# Selected configuration interaction with a rigorous bound on everything left out: 5 electrons in 5 orbitals of ON···H···BeH with H1 1.07 Å from N and 2.57 Å from Be

The reacting complex ON···H···BeH, with H1 1.07 Å from N and 2.57 Å from Be, in a straight line. It lies in the xy plane. We keep 5 electrons in 5 localized ROHF/def2-SVP orbitals of the doublet, and freeze the other 16. Filled in the mean field: 1 = p(O), 2 = σ(H1–N). Half filled: 3 = sp(Be). Empty: 4 = pz(Be), 5 = σ*(H1–N). The exchange integrals (pq|pq) listed below are rounded up, to keep the repulsion positive.

H = Σ h_pq E_pq + ½ Σ (pq|rs) (E_pq E_rs − δ_qr E_ps), where E_pq = a†_p↑ a_q↑ + a†_p↓ a_q↓. It is defined by these rounded integrals, in millihartree, with h_pq = h_qp and (pq|rs) = (qp|rs) = (rs|pq). Any others are zero.
h11 = −2171, h22 = −2521, h33 = −1115, h44 = −799, h55 = −1498, h12 = −98, h13 = −19, h15 = 7, h23 = 82, h25 = 107, h35 = −176
(11|11) = 797, (11|22) = 333, (11|33) = 158, (11|44) = 123, (11|55) = 319, (22|22) = 775, (22|33) = 240, (22|44) = 169, (22|55) = 670, (33|33) = 402, (33|44) = 330, (33|55) = 262, (44|44) = 365, (44|55) = 186, (55|55) = 644
(12|12) = 5, (13|13) = 3, (14|14) = 1, (15|15) = 14, (23|23) = 12, (24|24) = 1, (25|25) = 169, (34|34) = 45, (35|35) = 22, (45|45) = 3
(11|12) = 16, (11|13) = 31, (11|15) = 58, (11|23) = −21, (11|25) = −47, (11|35) = 36, (22|12) = −9, (22|13) = −1, (22|15) = −36, (22|23) = −56, (22|25) = −46, (22|35) = 69, (33|12) = −7, (33|13) = −12, (33|15) = −10, (33|23) = 18, (33|25) = 30, (33|35) = −34, (44|12) = −4, (44|13) = −9, (44|15) = −5, (44|23) = 13, (44|25) = 19, (44|35) = −37, (55|12) = −11, (55|13) = −3, (55|15) = −37, (55|23) = −36, (55|25) = −3, (55|35) = 60
(12|13) = 1, (12|15) = 2, (12|23) = −2, (12|25) = −18, (12|35) = 1, (13|15) = 4, (13|23) = −2, (13|25) = −4, (13|35) = 2, (14|34) = −1, (15|23) = 1, (15|25) = −10, (15|35) = −3, (23|25) = 29, (23|35) = −9, (24|34) = 2, (25|35) = −15, (34|45) = −10

Proved bounds are rounded outwards, and the gaps between them come from the printed numbers. Means, estimates and other approximate numbers below are rounded one at a time, so a list of them can miss its exact total in the last digit, and one that shows as zero may just be small.

Let E be the lowest energy of 5 electrons with total spin 1/2. Diagonalizing H among a few configurations gives an upper bound, and second-order perturbation theory estimates what the others add. The aim is to turn that estimate into a lower bound, without using any matrix element between two of the others. Write n1 = E_11, T12 = E_12 + E_21 and so on.

## A cheap bound that depends only on the occupations

Let δn = n − (2, 2, 1, 0, 0), and let X_pq be δn_p for p = q and T_pq for p < q. Let W = ½ Σ (pq|rs) X_pq X_rs, summed over p ≤ q and r ≤ s. Then H − W is a one-electron operator, which is h plus the mean field's Hartree potential, less its Hartree energy and the self-interaction ½ Σ (pr|rq) E_pq:
H − W = −7050 − 163 δn1 − 546 δn2 − 159 δn3 − 92.5 δn4 + 316 δn5 − 88.5 T12 + 22.5 T13 + 38.5 T15 − 29 T23 − 21 T25 − 24.5 T35
Completing the square on each T in W leaves a screened repulsion between the δn alone. Rounded, with its diagonal lowered until an exact Cholesky factorization shows that W − W′ is a sum of squares, it is
W′ = 187 δn1² + 172.5 δn2² + 157.5 δn3² + 143 δn4² + 181 δn5² + 329 δn1 δn2 + 315 δn1 δn3 + 247 δn1 δn4 + 347 δn1 δn5 + 323 δn2 δn3 + 250 δn2 δn4 + 336 δn2 δn5 + 254 δn3 δn4 + 325 δn3 δn5 + 259 δn4 δn5
Squaring a_p ± a_q and its adjoint shows that ±T_pq is at most n_p + n_q, at most 4 − n_p − n_q, and so at most 2. Bound each T in H − W by the first of these if the mean field puts fewer than two electrons in p and q, by the second if it puts more, and otherwise by 2. Then H ≥ M, where
M = −7245 − 52 δn1 − 428.5 δn2 − 132 δn3 − 92.5 δn4 + 291.5 δn5 + W′

From here on, write the occupations in a row, and measure energies from that of the mean-field determinant 22100, which is −6824. M is −421 there, so it is a poor bound by itself. But it is positive for most occupations, and only twelve of the 51 ways to occupy the orbitals with this spin have M ≤ 0:
22100: −421, 22010: −335, 21200: −117.5, 21110: −19.5, 12200: −471.5, 12110: −378.5, 12101: −56.5, 12020: −192.5, 11210: −57, 02210: −363, 02201: −70, 02120: −170

## Completing the square on the coupling

Let P project on some chosen occupations, with all their spin couplings, and Q on the rest. Take an energy L below the M of all the rest, and let D = Q (M − L) Q and C = Q H P. Then
H − L = (D + C)† D⁻¹ (D + C) + Q (H − M) Q + [P (H − L) P − C† D⁻¹ C].
The first two terms are nonnegative, so E ≥ L whenever the small matrix in brackets is. That matrix is second-order perturbation theory, with M in its denominators in place of the true energies. In each round below, the matrix in brackets was checked to be positive in exact arithmetic, and the upper bound, which is the lowest eigenvalue of PHP rounded up, was checked too. We stop if the two bounds differ by less than 1 millihartree plus 12% of the upper bound's size. Start with P as the occupations just listed.

## Round 1

P has 16 states. The upper bound is 0.0, and the highest L that works is −28.7. The lowest eigenvector x of the matrix in brackets has its main weights of about 1.00 on 22100.
For the main occupations outside P, the table shows the length v of the part of Hx that has them, the mean energy H̄ of that part, and how much it lowers the energy of x in perturbation theory and in the bound. The table has up to ten of them, those for which its last column is largest.

| occupations | v | H̄ | M | v²/(H̄ − L) | v²/(M − L) |
| --- | --- | --- | --- | --- | --- |
| 22001 | 0.9 | 631 | 16 | 0.0 | 0.0 |
| 21101 | 13.0 | 767 | 316.5 | 0.2 | 0.5 |
| 21020 | 2.8 | 1013 | 171.5 | 0.0 | 0.0 |
| 21002 | 14.8 | 1486 | 777.5 | 0.1 | 0.3 |
| 20201 | 29.5 | 1705 | 631 | 0.5 | 1.3 |
| 20102 | 168.8 | 1875 | 1089 | 15.0 | 25.5 |
| 12002 | 3.5 | 1661 | 385.5 | 0.0 | 0.0 |
| 11201 | 7.6 | 1568 | 250 | 0.0 | 0.2 |
| 11102 | 14.3 | 1691 | 689 | 0.1 | 0.3 |
| 02102 | 14.7 | 2402 | 350 | 0.1 | 0.6 |

Summed over everything outside P, with unrounded values, the energy of x is lowered by about 16.1 in perturbation theory and by 28.7 in the bound.
In the table, the difference is largest for 20102, so move that into P.

## Round 2

P has 17 states. The upper bound is −15.1, and the highest L that works is −20.4. The lowest eigenvector x of the matrix in brackets has its main weights of about 0.99 on 22100.

| occupations | v | H̄ | M | v²/(H̄ − L) | v²/(M − L) |
| --- | --- | --- | --- | --- | --- |
| 22001 | 3.7 | 631 | 16 | 0.0 | 0.4 |
| 21101 | 16.3 | 838 | 316.5 | 0.3 | 0.8 |
| 21020 | 2.9 | 1013 | 171.5 | 0.0 | 0.0 |
| 21002 | 16.4 | 1486 | 777.5 | 0.2 | 0.3 |
| 20201 | 37.6 | 1705 | 631 | 0.8 | 2.2 |
| 12002 | 3.4 | 1661 | 385.5 | 0.0 | 0.0 |
| 11201 | 6.8 | 1564 | 250 | 0.0 | 0.2 |
| 11102 | 28.1 | 1691 | 689 | 0.5 | 1.1 |
| 02102 | 14.9 | 2402 | 350 | 0.1 | 0.6 |
| 02021 | 0.5 | 2040 | 213 | 0.0 | 0.0 |

Summed over everything outside P, with unrounded values, the energy of x is lowered by about 1.9 in perturbation theory and by 5.6 in the bound.
In the table, the difference is largest for 22001, 21101, 20201, 11102 and 02102, so move those into P.

## Round 3

P has 24 states. The upper bound is −16.6, and the highest L that works is −17.4. The lowest eigenvector x of the matrix in brackets has its main weights of about 0.99 on 22100.

Summed over everything outside P, with unrounded values, the energy of x is lowered by about 0.3 in perturbation theory and by 0.8 in the bound.
The two bounds are now close, so stop here.

## Result

So −6841.4 ≤ E ≤ −6840.6 is proved for this Hamiltonian. The window is 0.8 millihartree wide, against the 16.6 by which the upper bound lies below the mean-field determinant. Diagonalizing in floating point gives E ≈ −6840.9, which isn't part of the proof.

# The same method for 5 electrons in 5 orbitals of ON···H···BeH with H1 1.10 Å from N and 1.98 Å from Be

The reacting complex ON···H···BeH, with H1 1.10 Å from N and 1.98 Å from Be, in a straight line. It lies in the xy plane. We keep 5 electrons in 5 localized ROHF/def2-SVP orbitals of the doublet, and freeze the other 16. Filled in the mean field: 1 = p(O), 2 = σ(H1–N). Half filled: 3 = sp(Be). Empty: 4 = pz(Be), 5 = σ*(H1–N). The exchange integrals (pq|pq) listed below are rounded up, to keep the repulsion positive.

H = Σ h_pq E_pq + ½ Σ (pq|rs) (E_pq E_rs − δ_qr E_ps), where E_pq = a†_p↑ a_q↑ + a†_p↓ a_q↓. It is defined by these rounded integrals, in millihartree, with h_pq = h_qp and (pq|rs) = (qp|rs) = (rs|pq). Any others are zero.
h11 = −2195, h22 = −2530, h33 = −1324, h44 = −906, h55 = −1455, h12 = −105, h13 = −26, h15 = 24, h23 = 144, h25 = 50, h35 = −255
(11|11) = 787, (11|22) = 330, (11|33) = 200, (11|44) = 141, (11|55) = 311, (22|22) = 743, (22|33) = 324, (22|44) = 205, (22|55) = 655, (33|33) = 393, (33|44) = 325, (33|55) = 343, (44|44) = 365, (44|55) = 230, (55|55) = 642
(12|12) = 6, (13|13) = 10, (14|14) = 1, (15|15) = 14, (23|23) = 42, (24|24) = 2, (25|25) = 161, (34|34) = 44, (35|35) = 48, (45|45) = 7
(11|12) = 18, (11|13) = 58, (11|15) = 52, (11|23) = −38, (11|25) = −39, (11|35) = 55, (22|12) = −5, (22|13) = −8, (22|15) = −42, (22|23) = −91, (22|25) = −11, (22|35) = 102, (33|12) = −10, (33|13) = −22, (33|15) = −11, (33|23) = 26, (33|25) = 26, (33|35) = −27, (44|12) = −7, (44|13) = −18, (44|15) = −4, (44|23) = 29, (44|25) = 21, (44|35) = −48, (55|12) = −11, (55|13) = −12, (55|15) = −42, (55|23) = −54, (55|25) = 34, (55|35) = 82
(12|13) = 2, (12|15) = 2, (12|23) = −7, (12|25) = −22, (12|35) = 4, (13|15) = 8, (13|23) = −6, (13|25) = −6, (13|35) = 5, (14|24) = −1, (14|34) = −3, (14|45) = 1, (15|23) = 3, (15|25) = −11, (15|35) = −7, (23|25) = 50, (23|35) = −32, (24|34) = 7, (24|45) = −2, (25|35) = −26, (34|45) = −16

Let E be the lowest energy of 5 electrons with total spin 1/2.

## A cheap bound that depends only on the occupations

Let δn = n − (2, 2, 1, 0, 0), and let X_pq be δn_p for p = q and T_pq for p < q. Let W = ½ Σ (pq|rs) X_pq X_rs, summed over p ≤ q and r ≤ s. Then H − W is a one-electron operator, which is h plus the mean field's Hartree potential, less its Hartree energy and the self-interaction ½ Σ (pr|rq) E_pq:
H − W = −7190 − 170 δn1 − 537 δn2 − 151.5 δn3 − 98.5 δn4 + 384 δn5 − 86.5 T12 + 42.5 T13 + 36 T15 − 47 T23 − 19.5 T25 − 16.5 T35
Completing the square on each T in W leaves a screened repulsion between the δn alone. Rounded, with its diagonal lowered until an exact Cholesky factorization shows that W − W′ is a sum of squares, it is
W′ = 187.5 δn1² + 184 δn2² + 165 δn3² + 146.5 δn4² + 190.5 δn5² + 349 δn1 δn2 + 336 δn1 δn3 + 273 δn1 δn4 + 356 δn1 δn5 + 339 δn2 δn3 + 267 δn2 δn4 + 357 δn2 δn5 + 269 δn3 δn4 + 342 δn3 δn5 + 278 δn4 δn5
Squaring a_p ± a_q and its adjoint shows that ±T_pq is at most n_p + n_q, at most 4 − n_p − n_q, and so at most 2. Bound each T in H − W by the first of these if the mean field puts fewer than two electrons in p and q, by the second if it puts more, and otherwise by 2. Then H ≥ M, where
M = −7407 − 41 δn1 − 403.5 δn2 − 78.5 δn3 − 98.5 δn4 + 367.5 δn5 + W′

From here on, write the occupations in a row, and measure energies from that of the mean-field determinant 22100, which is −6940. M is −467 there, so it is a poor bound by itself. But it is positive for most occupations, and only 15 of the 51 ways to occupy the orbitals with this spin have M ≤ 0:
22100: −467, 22010: −444.5, 22001: −7.5, 21200: −132, 21110: −98.5, 12200: −488, 12110: −463.5, 12101: −36.5, 12020: −354, 12011: −15, 11210: −113.5, 02210: −449.5, 02201: −32.5, 02120: −338, 02111: −9

## Completing the square on the coupling

In each round below, the matrix in brackets was checked to be positive in exact arithmetic, and the upper bound, which is the lowest eigenvalue of PHP rounded up, was checked too. Start with P as the occupations just listed.

## Round 1

P has 21 states. The upper bound is 0.0, and the highest L that works is −38.1. The lowest eigenvector x of the matrix in brackets has its main weights of about 0.96 on 22100 and 0.02 on 12020.

| occupations | v | H̄ | M | v²/(H̄ − L) | v²/(M − L) |
| --- | --- | --- | --- | --- | --- |
| 21101 | 53.5 | 886 | 321.5 | 3.1 | 8.0 |
| 21020 | 25.4 | 984 | 20 | 0.6 | 11.1 |
| 21002 | 21.6 | 1558 | 802 | 0.3 | 0.6 |
| 20201 | 51.4 | 1653 | 670.5 | 1.6 | 3.7 |
| 20102 | 155.3 | 1989 | 1145 | 11.9 | 20.4 |
| 11201 | 17.7 | 1571 | 296.5 | 0.2 | 0.9 |
| 11120 | 26.7 | 1602 | 7 | 0.4 | 15.8 |
| 02102 | 14.3 | 2573 | 438 | 0.1 | 0.4 |
| 02021 | 23.0 | 2139 | 99.5 | 0.2 | 3.8 |
| 01220 | 10.3 | 2934 | 27 | 0.0 | 1.6 |

Summed over everything outside P, with unrounded values, the energy of x is lowered by about 19.1 in perturbation theory and by 68.3 in the bound.
In the table, the difference is largest for 21101, 21020, 20102, 11120 and 02021, so move those into P.

## Round 2

P has 28 states. The upper bound is −15.2, and the highest L that works is −22.4. The lowest eigenvector x of the matrix in brackets has its main weights of about 0.99 on 22100.

| occupations | v | H̄ | M | v²/(H̄ − L) | v²/(M − L) |
| --- | --- | --- | --- | --- | --- |
| 21002 | 25.2 | 1558 | 802 | 0.4 | 0.8 |
| 20201 | 55.8 | 1653 | 670.5 | 1.9 | 4.5 |
| 20120 | 2.6 | 2124 | 397 | 0.0 | 0.0 |
| 20021 | 1.1 | 2058 | 838.5 | 0.0 | 0.0 |
| 12002 | 7.6 | 1720 | 442 | 0.0 | 0.1 |
| 11201 | 11.7 | 1568 | 296.5 | 0.1 | 0.4 |
| 11102 | 29.0 | 1853 | 769 | 0.4 | 1.1 |
| 11021 | 0.7 | 1891 | 446.5 | 0.0 | 0.0 |
| 10022 | 1.2 | 2825 | 1282 | 0.0 | 0.0 |
| 02102 | 14.6 | 2573 | 438 | 0.1 | 0.5 |

Summed over everything outside P, with unrounded values, the energy of x is lowered by about 2.9 in perturbation theory and by 7.4 in the bound.
In the table, the difference is largest for 20201 and 11102, so move those into P.

## Round 3

P has 31 states. The upper bound is −17.4, and the highest L that works is −19.9. The lowest eigenvector x of the matrix in brackets has its main weights of about 0.99 on 22100.

Summed over everything outside P, with unrounded values, the energy of x is lowered by about 0.8 in perturbation theory and by 2.8 in the bound.
The two bounds are now close, so stop here.

## Result

So −6959.9 ≤ E ≤ −6957.4 is proved for this Hamiltonian. The window is 2.5 millihartree wide, against the 17.4 by which the upper bound lies below the mean-field determinant. Diagonalizing in floating point gives E ≈ −6958.1, which isn't part of the proof.

# The same method for 5 electrons in 5 orbitals of ON···H···BeH with H1 1.29 Å from N and 1.51 Å from Be

The reacting complex ON···H···BeH, with H1 1.29 Å from N and 1.51 Å from Be, in a straight line. It lies in the xy plane. We keep 5 electrons in 5 localized ROHF/def2-SVP orbitals of the doublet, and freeze the other 16. Filled in the mean field: 1 = p(O), 2 = σ(N–H1–Be). Half filled: 3 = p(N) − sp(Be). Empty: 4 = pz(Be), 5 = σ*(N–H1–Be). The exchange integrals (pq|pq) listed below are rounded up, to keep the repulsion positive.

H = Σ h_pq E_pq + ½ Σ (pq|rs) (E_pq E_rs − δ_qr E_ps), where E_pq = a†_p↑ a_q↑ + a†_p↓ a_q↓. It is defined by these rounded integrals, in millihartree, with h_pq = h_qp and (pq|rs) = (qp|rs) = (rs|pq). Any others are zero.
h11 = −2226, h22 = −2099, h33 = −1739, h44 = −978, h55 = −1197, h12 = −158, h13 = 15, h15 = −59, h23 = −255, h25 = 161, h35 = −203
(11|11) = 712, (11|22) = 288, (11|33) = 374, (11|44) = 158, (11|55) = 271, (22|22) = 541, (22|33) = 417, (22|44) = 279, (22|55) = 534, (33|33) = 441, (33|44) = 236, (33|55) = 397, (44|44) = 366, (44|55) = 295, (55|55) = 564
(12|12) = 16, (13|13) = 68, (14|14) = 2, (15|15) = 13, (23|23) = 108, (24|24) = 17, (25|25) = 121, (34|34) = 18, (35|35) = 69, (45|45) = 20
(11|12) = 26, (11|13) = −124, (11|15) = −14, (11|23) = 76, (11|35) = 79, (22|12) = −3, (22|13) = 56, (22|15) = 31, (22|23) = 22, (22|25) = −113, (22|35) = 41, (33|12) = 27, (33|13) = 34, (33|15) = 28, (33|23) = 86, (33|25) = −4, (33|35) = 80, (44|12) = −21, (44|13) = 28, (44|15) = −9, (44|23) = −59, (44|25) = 8, (44|35) = −50, (55|12) = −11, (55|13) = 54, (55|15) = 31, (55|23) = 6, (55|25) = −133, (55|35) = 31
(12|13) = 4, (12|15) = 7, (12|23) = 38, (12|25) = 15, (12|35) = 25, (13|15) = 20, (13|23) = 9, (13|25) = −1, (13|35) = 6, (14|24) = −5, (14|34) = 5, (14|45) = −5, (15|23) = 21, (15|25) = −11, (15|35) = 20, (23|25) = 16, (23|35) = 74, (24|34) = −17, (24|45) = 16, (25|35) = −3, (34|45) = −18

Let E be the lowest energy of 5 electrons with total spin 1/2.

## A cheap bound that depends only on the occupations

Let δn = n − (2, 2, 1, 0, 0), and let X_pq be δn_p for p = q and T_pq for p < q. Let W = ½ Σ (pq|rs) X_pq X_rs, summed over p ≤ q and r ≤ s. Then H − W is a one-electron operator, which is h plus the mean field's Hartree potential, less its Hartree energy and the self-interaction ½ Σ (pr|rq) E_pq:
H − W = −6894.5 − 257.5 δn1 − 425.5 δn2 − 68 δn3 − 79.5 δn4 + 416.5 δn5 − 93 T12 − 73.5 T13 − 13.5 T15 − 19 T23 + 5.5 T25 + 52.5 T35
Completing the square on each T in W leaves a screened repulsion between the δn alone. Rounded, with its diagonal lowered until an exact Cholesky factorization shows that W − W′ is a sum of squares, it is
W′ = 181 δn1² + 180 δn2² + 165 δn3² + 152.5 δn4² + 178.5 δn5² + 342 δn1 δn2 + 335 δn1 δn3 + 276 δn1 δn4 + 337 δn1 δn5 + 340 δn2 δn3 + 279 δn2 δn4 + 345 δn2 δn5 + 275 δn3 δn4 + 333 δn3 δn5 + 291 δn4 δn5
Squaring a_p ± a_q and its adjoint shows that ±T_pq is at most n_p + n_q, at most 4 − n_p − n_q, and so at most 2. Bound each T in H − W by the first of these if the mean field puts fewer than two electrons in p and q, by the second if it puts more, and otherwise by 2. Then H ≥ M, where
M = −7077.5 − 91 δn1 − 313.5 δn2 − 28 δn3 − 79.5 δn4 + 364 δn5 + W′

From here on, write the occupations in a row, and measure energies from that of the mean-field determinant 22100, which is −6610. M is −467.5 there, so it is a poor bound by itself. But it is positive for most occupations, and only 13 of the 51 ways to occupy the orbitals with this spin have M ≤ 0:
22100: −467.5, 22010: −476.5, 22001: −65, 21200: −177, 21110: −180, 21020: −98, 12200: −393.5, 12110: −398.5, 12020: −318.5, 11210: −105, 11120: −19, 02210: −298.5, 02120: −214.5

## Completing the square on the coupling

In each round below, the matrix in brackets was checked to be positive in exact arithmetic, and the upper bound, which is the lowest eigenvalue of PHP rounded up, was checked too. Start with P as the occupations just listed.

## Round 1

P has 17 states. The upper bound is −0.4, and the highest L that works is −58.3. The lowest eigenvector x of the matrix in brackets has its main weights of about 0.99 on 22100.

| occupations | v | H̄ | M | v²/(H̄ − L) | v²/(M − L) |
| --- | --- | --- | --- | --- | --- |
| 21101 | 100.5 | 921 | 223.5 | 10.3 | 35.8 |
| 20201 | 29.1 | 1250 | 522 | 0.6 | 1.5 |
| 20120 | 27.4 | 1303 | 214.5 | 0.6 | 2.8 |
| 20102 | 121.5 | 1764 | 941.5 | 8.1 | 14.8 |
| 12101 | 4.5 | 1104 | 10 | 0.0 | 0.3 |
| 12002 | 18.7 | 1880 | 434.5 | 0.2 | 0.7 |
| 11201 | 30.7 | 1227 | 295.5 | 0.7 | 2.7 |
| 11102 | 13.2 | 1918 | 718 | 0.1 | 0.2 |
| 02201 | 25.4 | 1843 | 107 | 0.3 | 3.9 |
| 02102 | 14.4 | 2729 | 532.5 | 0.1 | 0.4 |

Summed over everything outside P, with unrounded values, the energy of x is lowered by about 21.2 in perturbation theory and by 63.4 in the bound.
In the table, the difference is largest for 21101 and 20102, so move those into P.

## Round 2

P has 20 states. The upper bound is −18.9, and the highest L that works is −32.6. The lowest eigenvector x of the matrix in brackets has its main weights of about 0.95 on 22100 and 0.03 on 21101.

| occupations | v | H̄ | M | v²/(H̄ − L) | v²/(M − L) |
| --- | --- | --- | --- | --- | --- |
| 20201 | 22.2 | 1250 | 522 | 0.4 | 0.9 |
| 20120 | 27.0 | 1303 | 214.5 | 0.5 | 3.0 |
| 20021 | 6.2 | 1810 | 639 | 0.0 | 0.1 |
| 12101 | 18.7 | 1120 | 10 | 0.3 | 8.2 |
| 12002 | 17.5 | 1880 | 434.5 | 0.2 | 0.7 |
| 11201 | 26.0 | 1269 | 295.5 | 0.5 | 2.1 |
| 11102 | 25.0 | 1918 | 718 | 0.3 | 0.8 |
| 10121 | 5.5 | 2205 | 716 | 0.0 | 0.0 |
| 02201 | 23.9 | 1843 | 107 | 0.3 | 4.1 |
| 02102 | 13.0 | 2729 | 532.5 | 0.1 | 0.3 |

Summed over everything outside P, with unrounded values, the energy of x is lowered by about 2.7 in perturbation theory and by 20.1 in the bound.
In the table, the difference is largest for 20120, 12101 and 02201, so move those into P.

## Round 3

P has 24 states. The upper bound is −19.5, and the highest L that works is −25.3. The lowest eigenvector x of the matrix in brackets has its main weights of about 0.52 on 22010, 0.44 on 12110 and 0.03 on 11210.
So L is now limited by a state that is unlike the mean field. What lowers it most is its coupling to 12011, whose M is 43.3 above L.

| occupations | v | H̄ | M | v²/(H̄ − L) | v²/(M − L) |
| --- | --- | --- | --- | --- | --- |
| 21011 | 32.4 | 1208 | 233.5 | 0.9 | 4.1 |
| 20210 | 49.4 | 983 | 126.5 | 2.4 | 16.1 |
| 20111 | 28.9 | 1448 | 538 | 0.6 | 1.5 |
| 20012 | 86.9 | 2004 | 970.5 | 3.7 | 7.6 |
| 12011 | 123.7 | 1337 | 18 | 11.2 | 353.4 |
| 11111 | 78.4 | 1543 | 309.5 | 3.9 | 18.4 |
| 11012 | 19.6 | 2262 | 745 | 0.2 | 0.5 |
| 10112 | 81.1 | 2395 | 1044.5 | 2.7 | 6.1 |
| 02111 | 41.8 | 2230 | 119 | 0.8 | 12.1 |
| 01211 | 11.4 | 2210 | 407.5 | 0.1 | 0.3 |

Summed over everything outside P, with unrounded values, the energy of x is lowered by about 26.6 in perturbation theory and by 420.7 in the bound.
In the table, the difference is largest for 12011, so move that into P.

## Round 4

P has 26 states. The upper bound is −19.5, and the highest L that works is −24.4. The lowest eigenvector x of the matrix in brackets has its main weights of about 0.98 on 22100.

Summed over everything outside P, with unrounded values, the energy of x is lowered by about 1.5 in perturbation theory and by 5.3 in the bound.
More rounds would narrow the window further, at the cost of a larger matrix. But we allow only four rounds, or five if the fourth is limited by a state that is unlike the mean field.

## Result

So −6634.4 ≤ E ≤ −6629.5 is proved for this Hamiltonian. The window is 4.9 millihartree wide, against the 19.5 by which the upper bound lies below the mean-field determinant. Diagonalizing in floating point gives E ≈ −6630.9, which isn't part of the proof.